The magnetization curve of a spin-(½, ½, 1, ½) Heisenberg strip with four sites, one triangle and one square per cell

Each cell n ∈ ℤ has spins aₙ, bₙ, cₙ and dₙ of lengths ½, ½, 1 and ½ (ħ = 1), and

H = H₀ − h Sᶻ_total, with H₀ = Σₙ [aₙ·bₙ + aₙ·cₙ + aₙ·aₙ₊₁ + bₙ·cₙ + cₙ·dₙ + dₙ·aₙ₊₁].

Bound M, the ground state's Sᶻ per cell, for h ≥ 0.

Bounds on energies, M and h are rounded outwards (lower ones down, upper ones up). Widths come from the printed bounds.

Let e(h) be the ground-state energy per cell. At h = 2.4, the translates of

K = a₁·b₁ + a₁·c₁ + a₁·a₂ + b₁·c₁ + c₁·d₁ + d₁·a₂ − 1.75 aᶻ₁ − 0.65 aᶻ₂ − 2.4 bᶻ₁ − 2.4 cᶻ₁ − 2.4 dᶻ₁

add up to H. The lowest sectors of K begin at −3.501 for total Sᶻ = 0 (14 states), −4.656 for 1 (11), −4.844 for 2 (5) and −3.75 for 3 (1). So e(2.4) ≥ −4.844.

Below, L ≤ e comes in the same way from clusters of up to nine spins, with the best added operator that cancels between translates. These are separate certificates, which are not printed, and L(2.4) = −4.635 improves on the bound from K. A matrix-product state with ⟨H₀⟩ ≤ ε and magnetization m (both rounded safely) gives e ≤ U = ε − hm, rounded up. Reversing all spins shows that M ≥ 0 for h > 0. A ground state at h is a trial state at h′, so (h′ − h)M ≤ U(h) − L(h′), and the best h′ on each side gives the last column. A cluster certificate proves M = 2.5 for h > 4.373.

h | ε | m | U | L | proved M
0 | −2.7775 | 0 | −2.7775 | −2.853 | within ±0.20
0.4 | −2.7563 | 0.0947 | −2.7941 | −2.869 | 0 to 0.36
0.8 | −2.5768 | 0.3749 | −2.8767 | −2.935 | 0.02 to 0.68
1.2 | −2.2289 | 0.7189 | −3.0915 | −3.146 | 0.39 to 1.08
1.6 | −1.761 | 1.0579 | −3.4536 | −3.52 | 0.76 to 1.35
2 | −1.1603 | 1.3888 | −3.9379 | −3.991 | 1.04 to 1.75
2.4 | −0.4113 | 1.7303 | −4.564 | −4.635 | 1.43 to 2.00
2.8 | 0.1232 | 1.9378 | −5.3026 | −5.364 | 1.66 to 2.15
3.2 | 0.453 | 2.0482 | −6.1012 | −6.168 | 1.84 to 2.21
3.6 | 0.7613 | 2.1389 | −6.9387 | −7.021 | 1.96 to 2.27
4 | 1.1657 | 2.245 | −7.8143 | −7.88 | 2.05 to 2.34
4.4 | 2.25 | 2.5 | −8.75 | −8.75 | 2.5

The trial magnetization rises at every step of this grid until it saturates.

At h = 2, the rows 1.6 and 2.4 give (−3.52 + 3.9379)/0.4 ≤ M ≤ (−3.9379 + 4.635)/0.4. That interval depends on the cluster (a run of sites in the order a₁, b₁, c₁, d₁, a₂, …) as follows.

best of up to three clusters of each length, by the sum of both L | L(1.6) | L(2.4) | M(2) | width, as a part of saturation | time
a₁…a₂ | −3.821 | −4.844 | 0.29 to 2.27 | 79% | 0.1 s
d₁…a₃ | −3.702 | −4.793 | 0.58 to 2.14 | 62% | 0.2 s
c₁…a₃ | −3.663 | −4.744 | 0.68 to 2.02 | 54% | 0.7 s
b₁…a₃ | −3.655 | −4.737 | 0.70 to 2.00 | 52% | 2 s
first table (up to 9 spins) | −3.52 | −4.635 | 1.04 to 1.75 | 28% | 9 s

The rounded table can't prove an exactly flat plateau, but it limits how wide one can be. A state of magnetization M has ⟨H₀⟩ ≥ L + hM for every row of the first table. To be a ground state it must lie at or below every trial energy, which is possible only between the fields listed here for chosen values of M.

M | ⟨H₀⟩ ≥ | lowest h | highest h
1/2 | −2.535 | (−2.535 + 2.7563)/(0.5 − 0.0947) ≥ 0.54 | (−1.761 + 2.535)/(1.0579 − 0.5) ≤ 1.39
3/2 | −0.991 | (−0.991 + 1.761)/(1.5 − 1.0579) ≥ 1.74 | (−0.4113 + 0.991)/(1.7303 − 1.5) ≤ 2.52